Three proposed lower bounds for 7 electrons (6 up, 1 down) in a 2D trap

In the 2D continuum and in oscillator units, 7 electrons (6 up, 1 down) have H = Σ (pᵢ² + rᵢ²)/2 + Σ 3/rᵢⱼ, with 21 pairs. E is the lowest energy.
Test these claims.
(a) Use 1/r ≥ 3/(2·3.1) − r²/(2·3.1³). Each electron's 6 partners reduce its spring constant by 18/3.1³, and the terms rᵢ·rⱼ average to zero, so E ≥ 15·√(1 − 18/3.1³) + 94.5/3.1.
(b) Keep 0.3 of the trap with the kinetic energy, which scales the energy without repulsion, 15, and 0.7 with the repulsion, for a classical minimum: E ≥ 15·√0.3 + 0.7^(1/3)·94.5/21^(1/3).
(c) The ground state without repulsion, at 15, has a mean rᵢⱼ² of 14/3. By Jensen's inequality E ≥ 15 + 63/√(14/3).

Final and intermediate bounds are rounded outwards (lower ones down, upper ones up) unless marked otherwise, with their coefficients rounded in the safe direction. Gaps come from the printed bounds.

1. A determinant. Fill the unit oscillator's orbitals, labelled by right and left circular quanta: (0,0) (1,0) (0,1) (2,0) (1,1) (0,2) for spin up; (0,0) for spin down. The pair distribution follows from the form factors ⟨a|e^(ik·r)|b⟩, quoted without e^(−x/2), where x = k²/2. Each mode contributes the Laguerre polynomial Lₙ(y) on the diagonal, and the squared modulus (m!/n!)y^(n−m)[Lₘ^(n−m)(y)]² between m < n quanta, with y = x/2.
The diagonal form factors sum to 7 − 4x + x²/2, whose square is 49 − 56x + 23x² − 4x³ + x⁴/4.
Exchange removes the sum of all squared moduli, 6 + 4x² − x³ + x⁴/4 (spin up) and 1 (spin down).
Halving the rest, Σ⟨e^(ik·rᵢⱼ)⟩ = (21 − 28x + 19x²/2 − 3x³/2)e^(−x). By Fourier transformation, xʲe^(−x) adds to ⟨rˢ⟩ the Gaussian's value times (−s/2)(1 − s/2)…(j − 1 − s/2).
In Σ⟨1/rᵢⱼ⟩ the powers of x count as 1, 1/2, 3/4, 15/8 times √(π/2), which gives (21 − 14 + 57/8 − 45/16)·√(π/2) ≤ 14.179.
No particle can lose a quantum, so the centre of mass is in its ground state, and the relative motion has the oscillator energy 8 + 6 = 14, half of it kinetic.

2. The upper bound. Stretching only the relative coordinates by t gives ⟨H⟩ ≤ 1 + 7/t² + 7t² + 42.537/t. At t = 1.54, E ≤ 48.18.

3. A bound that holds. 1/r is convex in r², so 1/r ≥ 3/(2d) − r²/(2d³) for any d > 0, which leaves a solvable oscillator. The sum of rᵢⱼ² is the particle number times the sum of squared distances from the centre of mass, so only the relative modes soften, to a frequency Ω. Here Ω² = 1 − 21/d³ and the constant is 94.5/d. Filling shells, the relative modes give at least 14Ω. At and near the optimized d:
d = 3.04: Ω = √(1 − 21/3.04³) ≥ 0.5025 and E ≥ 1 + 14·0.5025 + 94.5/3.04 ≥ 39.12
d = 3.8: Ω = √(1 − 21/3.8³) ≥ 0.7856 and E ≥ 1 + 14·0.7856 + 94.5/3.8 ≥ 36.86

4. The claims.
(a) comes to about 39.92, which the bounds here don't decide. The argument fails. Σ rᵢ·rⱼ over pairs can be as low as −Σ rᵢ²/2, which replaces 6 by 7 for the relative modes.
(b) comes to 38.62 (rounded down), and is sound. The trap is at least Σ rᵢⱼ²/14, and each of the 21 terms 0.7r²/14 + 3/r is bounded by its own minimum.
(c) comes to about 44.16, which the bounds here don't decide. The argument fails. Jensen's inequality needs the mean rᵢⱼ² of the interacting state, which is free to expand.

Result: 39.12 ≤ E ≤ 48.18. Relative to the trial energy's rise above the free level, 48.18 − 15 = 33.18, the gaps are 27.3% (tangent) and 28.8% (claim (b)).